First hole band in a continuum model of twisted bilayer WSe₂ at 3.7°, with a 10 meV bias

Take a moiré period of 5.1 nm and a mass of 0.43 mₑ, rounded so that a wave p = (h, j), in reciprocal vectors 60° apart, costs 179|p|² = 179(h² + hj + j²) meV. Summing over g = (1, 0), (−1, 1), (0, −1), and with illustrative couplings, one valley's holes see −10 Σ cos(g·r + 75°) + 5 in layer 1 and −10 Σ cos(g·r − 75°) − 5 in layer 2. Tunnelling out of layer 2 multiplies by −18 Σ exp(iq·r), over q = (−1/3, −1/3), (2/3, −1/3), (−1/3, 2/3). Bloch vector k has p = k + G + K in layer 1 and k + G − K in layer 2, with K = (1/3, 1/3). G is any reciprocal vector. With bands E₁(k) ≤ E₂(k) ≤ …, bound the first one's width W and the gap Δ = min E₂ − max E₁, and test whether the band is topological.

Bounds not marked as approximate are rounded outwards (lower ones down, upper ones up), scaled squared distances up and margins down. Percentages and bounds on W and Δ come from the printed numbers.

The potential is at least −26.3 and the tunnelling at most 54 in norm, so H ≥ 179|p|² − 80.3. Using that on the waves beyond a cutoff, in the Schur complement, gives a lower matrix to set against Ritz's. At Γ and ±K, combine each wave with its turns by 120°, which takes (1, 0) to (−1, 1), and by 240°, weighted by 1, ωᵐ and ω²ᵐ, with ω = exp(2πi/3). H conserves this rotation index m, and the waves with |p|² ≤ 1/3 give these small matrices:

k | m | layer: diagonal entry | size of coupling | lowest level ≤ | with more waves
Γ | 0 | 1: 179/3 + 5 − 10 cos 75° ≈ 62.08; 2: 179/3 − 5 − 10 cos 75° ≈ 52.08 | 36 | 20.8 | [18.6, 18.7]
Γ | 1 | 1: 179/3 + 5 − 10 cos 195° ≈ 74.33; 2: 179/3 − 5 − 10 cos 195° ≈ 64.33 | 18 | 50.7 | [46.5, 46.6]
Γ | 2 | 1: 179/3 + 5 − 10 cos 315° ≈ 57.60; 2: 179/3 − 5 − 10 cos 315° ≈ 47.60 | 18 | 34.0 | [33.1, 33.2]
K | 0 | 1: 179/3 + 5 − 10 cos 75° ≈ 62.08; 2: −5 | 18√3 | −17.2 | [−18.7, −18.6]
K | 1 | 1: 179/3 + 5 − 10 cos 315° ≈ 57.60 | – | 57.6 | [52.1, 52.2]
K | 2 | 1: 179/3 + 5 − 10 cos 195° ≈ 74.33 | – | 74.4 | [66.8, 66.9]
−K | 0 | 1: 5; 2: 179/3 − 5 − 10 cos 75° ≈ 52.08 | 18√3 | −10.5 | [−12.2, −12.1]
−K | 1 | 2: 179/3 − 5 − 10 cos 315° ≈ 47.60 | – | 47.6 | [42.8, 42.9]
−K | 2 | 2: 179/3 − 5 − 10 cos 195° ≈ 64.33 | – | 64.4 | [57.9, 58.0]

In the whole zone |k| ≤ 1/√3, and one lower matrix serves for all levels below 54 if the omitted waves lie higher:

waves | omitted waves at least | upper − lower for E₁ and E₂ at the corners
24 | 179(√(13/3) − 1/√3)² − 80.3 ≈ 325 | up to about 0.094
42 | 179(√(19/3) − 1/√3)² − 80.3 ≈ 593 | up to about 0.00047

The rotations and a mirror with complex conjugation leave 1/6 of the zone, a triangle with corners Γ = (0, 0), K′ = (2/3, −1/3) and K = (1/3, 1/3) (K′ is equivalent to −K). Cut it into cells, and let μ ≤ E₁ be the lower matrix's least eigenvalue. For any point c, μ − 179|k − c|² is concave in k, so its least value at the corners bounds the whole cell. With rounded entries, four triangles give E₁ ≥ −23.6:

corners | μ there | c | 179 × squared distance to c | least difference
Γ, (1/3, −1/6), (1/6, 1/6) | 18.6, −2.7, −7.0 | (0.23, 0.05) | 12.0, 6.4, 1.9 | −9.1
(1/6, 1/6), (1/3, −1/6), K | −7.0, −2.7, −18.7 | (0.33, 0.17) | 4.9, 20.1, 4.9 | −23.6
(1/3, −1/6), (1/2, 0), K | −2.7, −11.2, −18.7 | (0.33, 0.17) | 20.1, 5.2, 4.9 | −23.6
(1/3, −1/6), K′, (1/2, 0) | −2.7, −12.2, −11.2 | (0.59, −0.18) | 11.3, 3.2, 4.4 | −15.6

From above, freeze each cell's lowest state at its centre. Its energy is convex in k, so the corners prove E₁ ≤ 25.2:

corners | frozen state's energy there
Γ, (1/6, −1/12), (1/6, 1/6) | 25.2, 14.1, −1.8
(1/6, −1/12), (1/3, −1/6), (1/6, 1/6) | 11.6, 2.9, 2.7
(1/6, 1/6), (1/3, −1/6), K | −6.0, 15.3, −14.5
(1/3, −1/6), K′, K | 2.7, 2.4, 7.3

E₂ is bounded from below like E₁, after adding to the lower matrix a large multiple of the projector on the centre's lowest state, which has rank one. Conversely, E₁ ≤ −18.653 at K, E₁ ≥ 18.672 at Γ and E₂ ≤ 24.028 at about (0.517, −0.034), found by the bisection below, so Δ ≤ 5.356 and W ≥ 37.325. The slack is the distance to that, as a share of it. Now bisect the worst cell repeatedly, each half keeping its parent's bound if that is better. Here the corner values and distances aren't rounded.

triangles, at most | min E₁ ≥ | max E₁ ≤ | min E₂ ≥ | W ≤ | slack | time
4 | −23.3 | 25.2 | 18.3 | 48.5 | 30% | 0.2 s
16 | −18.664 | 18.677 | 23.250 | 37.341 | 0.043% | 0.6 s
64 | −18.664 | 18.677 | 24.026 | 37.341 | 0.043% | 1.3 s

So 37.325 ≤ W ≤ 37.341 and 5.349 ≤ Δ ≤ 5.356 meV. The band is isolated, with Δ/W ≥ 0.14, and has m = 0, 0 and 0 at Γ, K and −K. Up to sign, their sum is the Chern number modulo 3, so that is a multiple of 3, perhaps zero.

As the tunnelling varies from its 18 meV, these are the lowest state's m and the least margin by which it lies below the next:

tunnelling | Γ | K | −K
2 | 2, by 3.6 | 0, by 63 | 0, by 43
5 | 2, by 0.23 | 0, by 63 | 0, by 44
12 | 0, by 7.8 | 0, by 66 | 0, by 49
30 | 0, by 27 | 0, by 80 | 0, by 67

So bands 1 and 2 touch at Γ between 5 and 12.